Is there a complete gap above band 4 of a tetragonal lattice with space group P4₂/m?

An atom in the infinite continuum has H = −∇² + V with

V = 0.6 (cos x + cos y) − 0.5 (cos x cos z − cos y cos z) + 2 sin x sin y cos z.

The coordinates are the phases bᵢ·r of the cell's reciprocal basis, so ∇² = ∂x² + ∂y² + 1.5∂z², with energies in units of ħ²b₁²/2m. Reciprocal vectors G = (h, j, l) have integer entries, and |G|² = h² + j² + 1.5l². Bound Δ = min E₅(k) − max E₄(k), over the whole Brillouin zone of the primitive cell.

Bounds are rounded outwards (lower ones down, upper ones up), and squared distances are rounded up. Percentages and bounds on Δ come from the printed numbers, unless marked “before rounding” or “by slope”.

Term by term V ≥ −(0.6×2 + 0.5×2 + 2×1) = −4.2, and subdividing the cell proves V ≥ v = −2.29.

Symmetry and time reversal leave 1/8 of the zone, a polyhedron with corners Γ = (0, 0, 0), Z = (0, 0, 1/2), M = (1/2, 1/2, 0), M′ = (1/2, −1/2, 0), A = (1/2, 1/2, 1/2) and A′ = (1/2, −1/2, 1/2), where |k|² ≤ 7/8. Plane waves up to a cutoff give upper bounds. On the rest H(k) ≥ d(G) = (|G| − |k|max)² − 2.29. If every d exceeds 1.4, subtracting Σ V|G⟩⟨G|V/(d − 1.4) over them (Schur) gives a lower matrix, whose levels below 1.4 are lower bounds at every k. Where a coarse search puts the edges, the two matrices give:

G² up to | waves | least d | E₄ at (1/4, 1/4, 0) | E₅ at Γ
4 | 31 | (√5 − 0.935)² − 2.29 ≈ −0.6 | ≤ 0.755, no lower bound | ≤ 0.881, no lower bound
7 | 73 | (√8 − 0.935)² − 2.29 ≈ 1.3 | ≤ 0.673, no lower bound | ≤ 0.842, no lower bound
11.5 | 153 | (√13 − 0.935)² − 2.29 ≈ 4.8 | [0.6449, 0.6468] | [0.83388, 0.83477]
18.5 | 291 | (√19 − 0.935)² − 2.29 ≈ 9.4 | [0.646056, 0.646126] | [0.834460, 0.834495]

With 291 waves, the symmetry points and corners show that Δ ≤ 0.835 − 0.613 = 0.222:

k | levels for V = 0 | lower bands, roughly | E₄ | E₅
Γ | 0, 1 (×4) | −0.46, 0.48, 0.48 | [0.530, 0.531] | [0.834, 0.835]
X = (1/2, 0, 0) | 1/4 (×2), 5/4 (×4) | −0.38, 0.09, 0.52 | [0.613, 0.614] | [0.964, 0.965]
Z | 3/8 (×2), 11/8 (×8) | −0.12, −0.12, 0.57 | [0.572, 0.573] | [1.044, 1.045]
M | 1/2 (×4), 2 (×8) | −0.30, 0.14, 0.14 | [0.561, 0.562] | [1.291, 1.292]
R = (1/2, 0, 1/2) | 5/8 (×4), 13/8 (×8) | −0.08, 0.003, 0.26 | [0.473, 0.474] | [1.082, 1.084]
A | 7/8 (×8) | 0.04, 0.04, 0.27 | [0.269, 0.270] | [0.962, 0.963]

In between, use that H(k) − |k|² is affine in k. Cut the domain into eight cells and freeze the four lowest states of each centre. Their top Ritz value is at least E₄ and convex in k, so the corners prove E₄ ≤ 1.039:

corners (worst 6 cells) | top Ritz value there
Γ, M, A, (1/2, 0, 1/4) | 1.039, 0.889, 0.563, 0.730
Γ, Z, A, A′ | 1.034, 0.792, 0.927, 0.863
Γ, (1/2, 0, 1/4), (1/2, 0, 1/2), A′ | 1.019, 0.603, 0.664, 0.543
Γ, (1/2, 0, 1/4), M′, A′ | 1.007, 0.693, 0.891, 0.555
Γ, (1/2, 0, 1/4), (1/4, 1/4, 1/4), (1/2, 0, 1/2) | 0.949, 0.596, 0.502, 0.718
Γ, M, (1/2, 0, 0), (1/2, 0, 1/4) | 0.893, 0.895, 0.688, 0.694

For E₅, cut the domain afresh, and in each cell add to the lower matrix a large multiple of the projector on the centre's four lowest states. That has rank four, so the least eigenvalue μ is still at most E₅. For any point c, μ − |k − c|² is concave in k, so its least value at the corners bounds the whole cell. With rounded entries this gives E₅ ≥ 0.463:

corners (worst 6 cells) | μ there | c | squared distance to c | least difference
Γ, (1/2, 0, 1/4), (1/2, 0, 1/2), A′ | 0.699, 0.932, 0.936, 0.682 | (0.25, −0.25, 0.25) | 0.219, 0.125, 0.219, 0.219 | 0.463
Γ, (1/2, 0, 1/4), M′, A′ | 0.699, 0.844, 1.008, 0.682 | (0.25, −0.25, 0.25) | 0.219, 0.125, 0.219, 0.219 | 0.463
Γ, (1/2, 0, 1/4), A, (1/2, 0, 1/2) | 0.691, 0.927, 0.692, 0.973 | (0.25, 0.25, 0.25) | 0.219, 0.125, 0.219, 0.219 | 0.472
Γ, Z, (1/2, 0, 1/2), A′ | 0.730, 0.899, 0.925, 0.702 | (0.26, −0.26, 0.26) | 0.237, 0.222, 0.212, 0.202 | 0.493
Γ, Z, A, (1/2, 0, 1/2) | 0.724, 0.914, 0.718, 0.968 | (0.25, 0.25, 0.25) | 0.219, 0.219, 0.219, 0.219 | 0.499
Γ, M, M′, (1/2, 0, 1/4) | 0.696, 0.924, 0.757, 0.909 | (0.36, −0.08, 0) | 0.136, 0.356, 0.196, 0.120 | 0.560

Conversely, E₄ ≥ 0.64914 at (7/32, 7/32, 0), found by the bisection below, and E₅ ≤ 0.834495 at Γ, so Δ ≤ 0.185355. The slack is the distance to that, as a share of its size. Now bisect the worst cell repeatedly, each half keeping its parent's bound if that is better. Here the corner values and distances aren't rounded. For comparison, the last column uses only that √(E + 2.29) has slope at most 1 in k, with at least as many cells.

cells | max E₄ ≤ | min E₅ ≥ | Δ ≥ | slack | time | Δ ≥, by slope
3 + 3 | 1.609 | 0.187 | −1.422 | 867% | 0.2 s | −4.377
8 + 8 | 1.039 | 0.471 | −0.568 | 406% | 0.5 s | −3.287
40 + 40 | 0.769 | 0.748 | −0.021 | 111% | 2.9 s | −1.675
200 + 200 | 0.675 | 0.834 | 0.159 | 14% | 14 s | −0.768
800 + 200 | 0.64986 | 0.83431 | 0.18445 | 0.49% | 22 s | −0.312

So 0.18445 ≤ Δ ≤ 0.185355, and the gap is complete. Before rounding, the cutoff's uncertainty in the two levels behind the upper bound makes up 11% of this interval. Discarding the cells whose bounds rule them out puts the maximum within 0.33 of (7/32, 7/32, 0) and the minimum within 0.077 of Γ, up to symmetry. The symmetry points and corners alone overestimate Δ by at least 0.834 − 0.614 − 0.1854 = 0.0346.

The same proof at other depths gives:

V scaled by | max E₄ | min E₅ | Δ
0.25 | [1.308, 1.315] | [0.925, 0.932] | [−0.390, −0.376]
0.5 | [1.129, 1.142] | [0.953, 0.964] | [−0.189, −0.165]
0.75 | [0.905, 0.923] | [0.919, 0.921] | [−0.004, 0.016]
1 | [0.64914, 0.64986] | [0.83431, 0.834495] | [0.18445, 0.185355]

The gap opens between 0.5 and 1 times this depth.